BC¹⁰⁺ at a bond length of 0.4: bounding the mean inverse distance from the nucleus of charge 5 from both sides by a moment bootstrap

An electron moves around two fixed nuclei on the z axis: A, of charge 6, at z = −0.2, and B, of charge 5, at z = 0.2. Its distances are a from A and b from B. E is the ground-state energy. In atomic units, without the constant Coulomb energy between A and B,
  H = −∇²/2 + V, with V = −6/a − 5/b.
Take it as known from a trial state that E ≤ −32.3179. The trial state's other means are not bounds, however. The task is to bound the mean inverse distance from the nucleus of charge 5 in the exact state, without a basis set.

Use the prolate spheroidal coordinates λ = 5(a + b)/2 and μ = 5(a − b)/2, and let p = λ² − μ², so that λ ≥ 1, −1 ≤ μ ≤ 1 and V = 5μ/p − 55λ/p. The lowest state is unique and has no nodes, so it is a function of λ and μ. With Δ = ∇²,
  |∇λ|² = 25(λ² − 1)/p, |∇μ|² = 25(1 − μ²)/p, ∇λ·∇μ = 0, Δλ = 50λ/p, Δμ = −50μ/p.
The quantity to bound is the mean of O = 5λ/p + 5μ/p. In the trial state, which comes from a large variational calculation, this mean is about 3.74 (computed).

Let ψ be the lowest state, ⟨X⟩ the mean of X with weight |ψ|², and g = ∇ ln ψ. For any function f, ⟨f(H − E)⟩ = 0, which after integrating by parts reads
  ⟨f|g|²/2 + f(V − E) − Δf/4⟩ = 0.
For any vector field Y, integrating by parts gives
  ⟨Y·g + div Y/2⟩ = 0,
where div(h∇v) = ∇h·∇v + hΔv. Here Y and ∇f must stay bounded near the charges, have no jumps, and grow at most like a power, so that no boundary term is left. The bootstrap keeps a few of these identities, forgets that they come from a wave function, and allows any probability distribution of the configuration and of g that satisfies them. The bound is the most extreme mean of any allowed distribution. An identity that this distribution already satisfies can't improve it alone. One that it violates may not either, if other distributions tie with it. To prove a bound, add the identities with multipliers, so that f and Y become sums. Completing the square in g gives
  ⟨f(V − E) − Δf/4 + div Y/2 − |Y|²/(2f)⟩ ≤ 0, provided that f ≥ 0.
As f ≥ 0, this stays true with E raised to −32.3179. Call the function in these brackets U. Then if O + U ≥ C everywhere, ⟨O⟩ ≥ C, and if O − U ≤ C everywhere, ⟨O⟩ ≤ C. “Proved” means that this was verified rigorously for all configurations by Bernstein subdivision. Proved bounds are rounded outwards. Limits are for ε → 0⁺, and a vanishing probability can still add to a mean that is large there. The distributions are rounded, so they meet even the kept identities only to within about 3% of their terms.

Each round scans a list of 26 simple identities for single additions, taking each f with its matching Y. It also looks for groups, by adding all the identities up to some degree and, if they gain, dropping the least useful in turn. It sets aside additions that gain too little, are numerically doubtful, or would bring more than 6 new identities or 14 in all. Of the rest it keeps the one with the largest estimate of ln(old gap/new gap)/(n + 1), even if another has a better bound. Here n is the number of identities added, and the gap is to the trial state's mean of O. Any other additions shown are picked afterwards, and only if their bounds are worse and don't nearly tie. The tests on the distributions also come afterwards, and play no part in the choice.

First the lower bound. Start with (1) and (2):
  (1) f = 1: ⟨|g|²⟩/2 + 5⟨μ/p⟩ − 55⟨λ/p⟩ − E = 0.
  (2) Y = ∇λ: ⟨∇λ·g⟩ + 25⟨λ/p⟩ = 0.
These alone give nothing beyond the range of O itself (computed).

Round 1. Some of the candidate identities:
  (3) f = λ: ⟨λ|g|²⟩/2 − 25⟨λ/p⟩/2 − 55⟨λ²/p⟩ + 5⟨λμ/p⟩ − E⟨λ⟩ = 0.
  (4) Y = λ∇λ: ⟨λ∇λ·g⟩ + 75⟨λ²/p⟩/2 − 25⟨1/p⟩/2 = 0.
  (5) Y = λ∇μ: ⟨λ∇μ·g⟩ − 25⟨λμ/p⟩ = 0.
  (6) Y = μ∇μ: ⟨μ∇μ·g⟩ + 25⟨1/p⟩/2 − 75⟨μ²/p⟩/2 = 0.
  (7) Y = ∇μ: ⟨∇μ·g⟩ − 25⟨μ/p⟩ = 0.
Adding identities to those kept so far would give (computed):
  (3) and (4): ⟨O⟩ ≥ 1.6
  (5): no gain (meaning under about 1% of what is left to gain)
  (6): ⟨O⟩ ≥ 1.5
  (7): ⟨O⟩ ≥ 2.9
Keep (7). With f = 0.2 and Y = 0.24∇λ + 0.24∇μ, ⟨O⟩ ≥ 2.86 is proved.
The allowed distribution with the smallest ⟨O⟩ is about this one (computed), which no wave function has:
  probability 0.739 at λ = 2, μ = −1 (on the axis, 0.20 from A), with g = −1.2∇λ − 1.2∇μ
  probability 0.2 at λ = 1, μ = −0.5 (between A and B, 0.10 from A), with g = −1.2∇λ − 1.2∇μ
  probability 0.061 at λ = 1, μ = 0 (between A and B, in the midplane), with g = −1.2∇λ − 1.2∇μ
  probability 0.13ε at λ = 1 + ε, μ = 1 (at B), with g = −1.2∇λ − 1.2∇μ

Round 2. Some of the candidate identities, tested on this distribution with E = −32.3179:
  (8) f = μ: ⟨μ|g|²⟩/2 + 25⟨μ/p⟩/2 − 55⟨λμ/p⟩ + 5⟨μ²/p⟩ − E⟨μ⟩ = 0.
    Here the left side is −15.1 − 3.9 + 30.9 + 1.9 − 27.1 ≈ −13.3.
  (9) Y = μ∇λ: ⟨μ∇λ·g⟩ + 25⟨λμ/p⟩ = 0.
    Here the left side is 22.2 − 14.0 ≈ 8.2.
  (6) as above.
    Here the left side is 3.0 + 8.0 − 14.2 ≈ −3.2.
  (3) as above.
    Here the left side is 31.3 − 11.1 − 75.8 − 2.8 + 56.2 ≈ −2.2.
  (4) as above.
    Here the left side is −44.3 + 51.7 − 8.0 ≈ −0.6.
  (5) as above.
    Here the left side is −7.8 + 14.0 ≈ 6.2.
Adding identities to those kept so far would give (computed):
  (3), (4), (5), (6), (8) and (9): ⟨O⟩ ≥ 3.39
  (6): no gain
  (5): no gain
Keep (3), (4), (5), (6), (8) and (9). Leaving one of them out would give, for example (computed):
  (3), (5), (6), (8) and (9) alone: ⟨O⟩ ≥ 3.15
  (3), (4), (6), (8) and (9) alone: ⟨O⟩ ≥ 3.25
With f = 0.3124 + 0.1555λ − 0.164μ and Y = (0.413 + 0.25λ − 0.29μ)∇λ + (−0.047 + 0.27λ − 0.34μ)∇μ, ⟨O⟩ ≥ 3.38 is proved.
The allowed distribution with the smallest ⟨O⟩ is about this one (computed), which no wave function has:
  probability 0.578 at λ = 1.42, μ = −0.76 (0.13 from A), with g = −1.5∇λ − 0.904∇μ
  probability 0.27 at λ = 1.75, μ = 0.55 (0.24 from B), with g = −1.4∇λ − 0.482∇μ
  probability 0.14 at λ = 1, μ = 0.25 (between A and B, 0.15 from B), with g = −1.38∇λ − 0.32∇μ
  probability 0.007 at λ = 21, μ = −1 (on the axis, 4.0 from A), with g = −1.59∇λ − 1.59∇μ
  probability 0.005 at λ = 1, μ = −0.85 (between A and B, 0.030 from A), with g = −1.5∇λ − 0.843∇μ

Round 3. Some of the candidate identities, tested on this distribution with E = −32.3179:
  (10) f = μ²: ⟨μ²|g|²⟩/2 − 25⟨1/p⟩/2 + 75⟨μ²/p⟩/2 − 55⟨λμ²/p⟩ + 5⟨μ³/p⟩ − E⟨μ²⟩ = 0.
    Here the left side is 9.5 − 8.3 + 10.6 − 22.2 − 0.8 + 14.1 ≈ 2.9.
  (11) Y = μ²∇λ: ⟨μ²∇λ·g⟩ + 25⟨λμ²/p⟩ = 0.
    Here the left side is −11.3 + 10.1 ≈ −1.2.
  (12) Y = μ²∇μ: ⟨μ²∇μ·g⟩ + 25⟨μ/p⟩ − 50⟨μ³/p⟩ = 0.
    Here the left side is −2.61 − 5.74 + 8.44 ≈ 0.09.
  (13) Y = λ²∇μ: ⟨λ²∇μ·g⟩ − 25⟨λ²μ/p⟩ = 0.
    Here the left side is −11.5 + 10.9 ≈ −0.6.
  (14) f = λ²: ⟨λ²|g|²⟩/2 + 25⟨1/p⟩/2 − 75⟨λ²/p⟩/2 − 55⟨λ³/p⟩ + 5⟨λ²μ/p⟩ − E⟨λ²⟩ = 0.
    Here the left side is 140 + 8 − 48 − 109 − 2 + 169 ≈ 158.
  (15) Y = λ²∇λ: ⟨λ²∇λ·g⟩ + 50⟨λ³/p⟩ − 25⟨λ/p⟩ = 0.
    Here the left side is −175 + 99 − 23 ≈ −99.
Adding identities to those kept so far would give (computed):
  (14) and (15): ⟨O⟩ ≥ 3.42
  (10), (11), (12), (13) and (14): ⟨O⟩ ≥ 3.58
  (12): no gain
  (11): ⟨O⟩ ≥ 3.41
Keep (10), (11), (12), (13) and (14). Leaving one of them out would give, for example (computed):
  (10), (11), (12) and (13) alone: ⟨O⟩ ≥ 3.47
  (10), (11), (12) and (14) alone: ⟨O⟩ ≥ 3.50
With f = 0.7467 + 0.116λ − 0.353μ + 0.01λ² + 0.12μ² and Y = (0.97 + 0.28λ − 0.527μ + 0.13μ²)∇λ + (0.036 + 0.4λ − 0.64μ − 0.1λ² + 0.12μ²)∇μ, ⟨O⟩ ≥ 3.57 is proved.

Now the upper bound. Start with (1) and (2).
With f = 0.3 and Y = ∇λ, ⟨O⟩ ≤ 32 is proved.

Round 1. Adding identities to those kept so far would give (computed):
  (7): ⟨O⟩ ≤ 18.5
  (5): ⟨O⟩ ≤ 20.7
  (6): ⟨O⟩ ≤ 5.7
Keep (6). With f = 1 and Y = 1.56∇λ − μ∇μ, ⟨O⟩ ≤ 5.69 is proved.
The allowed distribution with the largest ⟨O⟩ is about this one (computed), which no wave function has:
  probability 0.64 at λ = 1.37, μ = 0.71 (0.13 from B), with g = −1.56∇λ + 0.71∇μ
  probability 0.36 at λ = 1.37, μ = −0.71 (0.13 from A), with g = −1.56∇λ − 0.71∇μ

Round 2. Some of the candidate identities, tested on this distribution with E = −32.3179:
  (8) as above.
    Here the left side is 4.3 + 1.8 − 10.9 + 1.8 + 6.4 ≈ 3.4.
  (9) as above.
    Here the left side is −4.95 + 4.96 ≈ 0.01.
  (16) Y = μ³∇μ: ⟨μ³∇μ·g⟩ + 75⟨μ²/p⟩/2 − 125⟨μ⁴/p⟩/2 = 0.
    Here the left side is 2.3 + 13.8 − 11.6 ≈ 4.5.
  (7) as above.
    Here the left side is 1.80 − 3.62 ≈ −1.82.
Adding identities to those kept so far would give (computed):
  (8) and (9): ⟨O⟩ ≤ 5.43
  (16): ⟨O⟩ ≤ 4.87
  (7): ⟨O⟩ ≤ 5.62
Keep (16). With f = 0.99 and Y = 1.52∇λ + (0.2μ³ − 1.11μ)∇μ, ⟨O⟩ ≤ 4.91 is proved.
The allowed distribution with the largest ⟨O⟩ is about this one (computed), which no wave function has:
  probability 0.7 at λ = 1.38, μ = 0.54 (0.17 from B), with g = −1.54∇λ + 0.574∇μ
  probability 0.16 at λ = 1.38, μ = −0.53 (0.17 from A), with g = −1.54∇λ − 0.564∇μ
  probability 0.14 at λ = 1.38, μ = −1 (on the axis, 0.076 from A), with g = −1.54∇λ − 0.919∇μ

Round 3. Some of the candidate identities, tested on this distribution with E = −32.3179:
  (14) as above.
    Here the left side is 38.0 + 8.6 − 49.1 − 99.4 + 0.3 + 61.5 ≈ −40.1.
  (8) as above.
    Here the left side is 1.27 + 0.34 − 2.08 + 1.55 + 4.95 ≈ 6.03.
  (9) as above.
    Here the left side is −0.952 + 0.943 ≈ −0.009.
  (3) as above.
    Here the left side is 27.6 − 11.9 − 72.0 + 0.2 + 44.6 ≈ −11.5.
  (4) as above.
    Here the left side is −33.0 + 49.1 − 8.6 ≈ 7.5.
Adding identities to those kept so far would give (computed):
  (8) and (9): no gain
  (3) and (4): ⟨O⟩ ≤ 4.86
  (3) and (14): ⟨O⟩ ≤ 4.37
Keep (3) and (14). Leaving one of them out would give, for example (computed):
  (14) alone: no gain
  (3) alone: no gain
With f = 1.096 − 0.092λ + 0.013λ² and Y = 1.499∇λ + (0.2μ³ − 1.11μ)∇μ, ⟨O⟩ ≤ 4.41 is proved.
The allowed distribution with the largest ⟨O⟩ is about this one (computed), which no wave function has:
  probability 0.567 at λ = 1.41, μ = 0.53 (0.18 from B), with g = −1.51∇λ + 0.563∇μ
  probability 0.25 at λ = 1.3, μ = −0.55 (0.15 from A), with g = −1.5∇λ − 0.578∇μ
  probability 0.18 at λ = 2.56, μ = 0.45 (0.42 from B), with g = −1.59∇λ + 0.509∇μ
  probability 0.003 at λ = 1.01, μ = −1 (on the axis, 0.0020 from A), with g = −1.47∇λ − 0.895∇μ

Round 4. Some of the candidate identities, tested on this distribution with E = −32.3179:
  (7) as above.
    Here the left side is 1.83 + 1.49 ≈ 3.32.
  (10) as above.
    Here the left side is 5.2 − 8.6 + 11.4 − 20.2 − 0.6 + 8.9 ≈ −3.9.
  (11) as above.
    Here the left side is −6.27 + 9.20 ≈ 2.93.
  (8) as above.
    Here the left side is 5.44 − 0.74 − 0.07 + 1.51 + 7.79 ≈ 13.93.
  (9) as above.
    Here the left side is −6.71 + 0.03 ≈ −6.68.
Adding identities to those kept so far would give (computed):
  (7), (10) and (11): ⟨O⟩ ≤ 4.19
  (8) and (9): ⟨O⟩ ≤ 4.35
  (7): ⟨O⟩ ≤ 4.35
Keep (7), (10) and (11). Leaving one of them out would give, for example (computed):
  (7) and (10) alone: ⟨O⟩ ≤ 4.33
  (7) and (11) alone: ⟨O⟩ ≤ 4.32
With f = 1.254 − 0.13λ + 0.02λ² + 0.33μ² and Y = (1.647 + 0.5μ²)∇λ + (0.09 − 0.88μ − 0.05μ³)∇μ, ⟨O⟩ ≤ 4.21 is proved.

Together, 3.57 ≤ ⟨O⟩ ≤ 4.21.